Stability against breakup of charges (+2, −2, +3, −2) of masses (10, 10, 3, 1)

Four point charges move in continuous three-dimensional space, with H = Σ pᵢ²/2mᵢ + Σᵢ<ⱼ qᵢqⱼ/rᵢⱼ and ħ = 1. Particles 1 to 4 have charges +2, −2, +3, −2 and masses 10, 10, 3, 1. E is the bottom of the spectrum, at zero total momentum. Labels such as 12 name groups of particles. Is there a bound state, and by how much?

All bounds are rounded outwards (lower ones down, upper ones up). Percentages come from the printed numbers and, except the first trial function's, are rounded down.

By the HVZ theorem the continuum starts at the lowest breakup into two fragments. A trial energy proves binding only against lower bounds on those. A fragment with no attraction counts as 0, and a pair with attraction −g/r and ν = 1/mᵢ + 1/mⱼ has −g²/(2ν). Triples are bounded below by a verified local energy (Barta) or by their pairs. Upper bounds come from Gaussians or from their own breakups. Rounded outwards:
12: g = 4, ν = 0.2, energy −40
14: g = 4, ν = 1.1, energy [−7.27273, −7.27272]
23: g = 6, ν = 13/30, energy [−41.53847, −41.53846]
34: g = 6, ν = 4/3, energy −13.5
123: [−41.69216, −41.53846], not shown to be below its pair 23
124: [−40.06560, −40.00000], not shown to be below its pair 12
134: [−13.52256, −13.50000], not shown to be below its pair 34
234: [−43.55520, −43.46545], at least 4.6% below its pair 23

The breakups are:
fragments | their charges | energy
12 + 34 | 0, +1 | −53.5
14 + 23 | 0, +1 | [−48.81120, −48.81118]
234 + 1 | −1, +2 | [−43.55520, −43.46545]
123 + 4 | +3, −2 | [−41.69216, −41.53846]
124 + 3 | −2, +3 | [−40.06560, −40.00000]
134 + 2 | +3, −2 | [−13.52256, −13.50000]
13 + 24 | +5, −4 | 0
The lowest is 12 + 34.

A first trial function is exp(−Σ aᵢⱼrᵢⱼ²), with a₁₂ = 110, a₁₄ = 0.065, a₂₃ = 0.37, a₃₄ = 5.7 and the rest zero. Its kinetic energy is (3/2)Σaν ≈ (3/2)(110 × 0.2 + 0.065 × 1.1 + 0.37 × 13/30 + 5.7 × 4/3) ≈ 44.7. Each ⟨1/r⟩ is √(8/(πΩ)), where Ω is the pair's resistance in a network of conductances aᵢⱼ: Ω₁₂ = 0.009086, Ω₁₃ = 2.309, Ω₁₄ = 2.431, Ω₂₃ = 2.303, Ω₂₄ = 2.425, Ω₃₄ = 0.1738. The potential energy is −4 × 16.74 + 6 × 1.050 − 4 × 1.023 − 6 × 1.052 + 4 × 1.025 − 6 × 3.828 ≈ −89.9. The total, about −45.2, is 16% short of −53.50000.

Sums of such Gaussians, with every aᵢⱼ locally optimized as a random search adds terms, under a growing cap on their widths, give in ball arithmetic the upper bounds U. Margins are relative, and rounded down.
Gaussians | U | margin below −53.50000 | seconds
1 | −45.395 | −15.2% | 0.07
3 | −51.823 | −3.14% | 0.3
8 | −53.343 | −0.294% | 0.7
20 | −53.49134 | −0.0162% | 1.6
60 | −53.49919 | −0.00152% | 3.1
200 | −53.49953 | −8.79×10⁻⁴% | 12

The best U stays 4.7×10⁻⁴ above the fragments' upper bound, with ⟨r₁₄⟩ = 28 in the last trial state. So no binding is found, though these bounds don't exclude it. A separate splitting of H into triples gives E ≥ −58.99, so the binding energy is at most 5.49.